Partition function of an Ising spin glass on a 2×6 patch of the triangular lattice

Spins σ = ±1 on sites a to l have H = −ΣJσσ′ over 21 bonds.
J = 1: ab, ag, bc, bh, bi, cd, dj, ek, gh
J = −1: ah, de, fl, jk
J = 2: ci, dk, ef, hi, ij
J = −2: cj, el, kl
Bound ln Z at kT = 2.

Bounds are rounded outwards (lower ones down, upper ones up), and the gaps between them come from the printed numbers.

As a trial state, keep only the tree ab, bc, bi, cd, dk, ef, el, gh, hi, ij, kl. Correlations multiply along it, with t₁ = tanh(1/2) = 0.4621 and t₂ = tanh(1) = 0.7616, so the other bonds' J⟨σσ⟩ are: ag via bih, t₁³t₂; ah via bi, −t₁²t₂; bh via i, t₁t₂; ci via b, 2t₁²; cj via bi, −2t₁²t₂; de via kl, −t₂³; dj via cbi, t₁³t₂; ek via l, t₂²; fl via e, t₂²; jk via ibcd, −t₁³t₂². Gibbs–Bogoliubov adds (2t₁² + t₁t₂ + 2t₂² − 3t₁²t₂ − t₂³ + 2t₁³t₂ − t₁³t₂²)/T to 12 ln 2 + 5 ln cosh(1/2) + 6 ln cosh(1), so ln Z ≥ 12.072. Retuning the tree's correlations gives 12.389, with bi moving most, to 0.89.

If a random tree contains each bond with probability ρ, then H is the mean of tree models with couplings J/ρ, and convexity bounds ln Z from above. With the two trees
ab, bc, bh, ci, dj, ek, el, fl, gh, ij, jk
ag, ah, bi, cd, ci, cj, de, dk, ef, hi, kl
equally likely, ln Z ≤ 12 ln 2 + (15/2) ln cosh(1) + (7/2) ln cosh(2) ≤ 16.209. Weighting all spanning trees by Π|J| makes ρ = |J| times the effective resistance: it runs from about 0.35 on ek to about 0.73 on ef. The unrounded values give 16.109.

Any n sites can hold Σρ ≤ n − 1, and within that limit the best ρ evens out |J|/ρ. Taking the densest part each time, and then contracting it, gives ci, cj, ij, with Σ|J| = 6 for two tree bonds; then cd, de, dj, dk, ef, ek, el, fl, jk, kl, with Σ|J| = 14 for five tree bonds; then bc, bh, bi, hi, with Σ|J| = 5 for two tree bonds; then ab, ag, ah, gh, with Σ|J| = 4 for two tree bonds. So ln Z ≤ 12 ln 2 + 2 ln cosh(3/2) + 5 ln cosh(7/5) + 2 ln cosh(5/4) + 2 ln cosh(1) ≤ 15.998, whatever the signs.

Splitting Z by the relative signs of some spins merges them into one, which feels the sum of their fields. Each line bounds one branch's ln Z with its own best ρ, after any constant ΣJσσ′/T among the merged spins.
c = j: field b + 2d + 4i − k; −1 + 11 ln 2 + ln cosh(2) + 5 ln cosh(7/5) + 2 ln cosh(5/4) + 2 ln cosh(1) ≤ 13.9181
c = −j: field b + k; 1 + 11 ln 2 + 4 ln cosh(11/8) + 4 ln cosh(1) + 2 ln cosh(1/2) ≤ 13.5753
c = j = k: field b + 4d + e + 4i − 2l; −3/2 + 10 ln 2 + 2 ln cosh(2) + 3 ln cosh(3/2) + 2 ln cosh(5/4) + 2 ln cosh(1) ≤ 12.787
c = j = −k: field b − e + 4i + 2l; −1/2 + 10 ln 2 + ln cosh(2) + 3 ln cosh(4/3) + 2 ln cosh(5/4) + 2 ln cosh(1) + ln cosh(1/2) ≤ 12.138
c = −j = k: field b + 2d + e − 2l; 3/2 + 10 ln 2 + 4 ln cosh(11/8) + 4 ln cosh(1) + ln cosh(1/2) ≤ 13.262
c = −j = −k: field b − 2d − e + 2l; 1/2 + 10 ln 2 + 4 ln cosh(11/8) + 4 ln cosh(1) + ln cosh(1/2) ≤ 12.262
The table sums Z over these branches and those of further splits, giving each its own retuned tree for the lower bound. The spins are picked greedily for the upper bound, in an untimed search. Gaps are relative to ln Z − 12 ln 2, which by enumeration is 4.498.
spins merged | ln Z ≥ | ln Z ≤ | gap | time
cj | 12.674 | 14.455 | 40% | 0.1 s
cjk | 12.717 | 14.102 | 31% | 0.2 s
cjke | 12.738 | 13.465 | 16% | 0.3 s
cjkeh | 12.763 | 13.424 | 15% | 0.6 s
cjkehb | 12.806 | 12.891 | 1.9% | 0.6 s
cjkehba | 12.814 | 12.824 | 0.22% | 0.7 s
cjkehbaf | 12.815 | 12.816 | 0.022% | 0.2 s

Of ten rings of 3 bonds, abh, agh, cdj, cij, dek and djk are frustrated; of nine rings of 4 bonds, abih, bcji and delk are frustrated. Enumeration gives the levels −19 (×6), −17 (×20), −15 (×36), −13 (×84), … and ln Z = 12.816. Bethe's choice ρ = 1 gives 13.350, which the bounds already show to be too high. At other temperatures, without branching, ln Z is bounded as follows.
T | tree ≥ | exact | reweighted ≤
8 | 8.57 | 8.66 | 8.92
4 | 9.38 | 9.62 | 10.58
1 | 20.96 | 21.27 | 29.77
1/2 | 39.46 | 39.85 | 58.70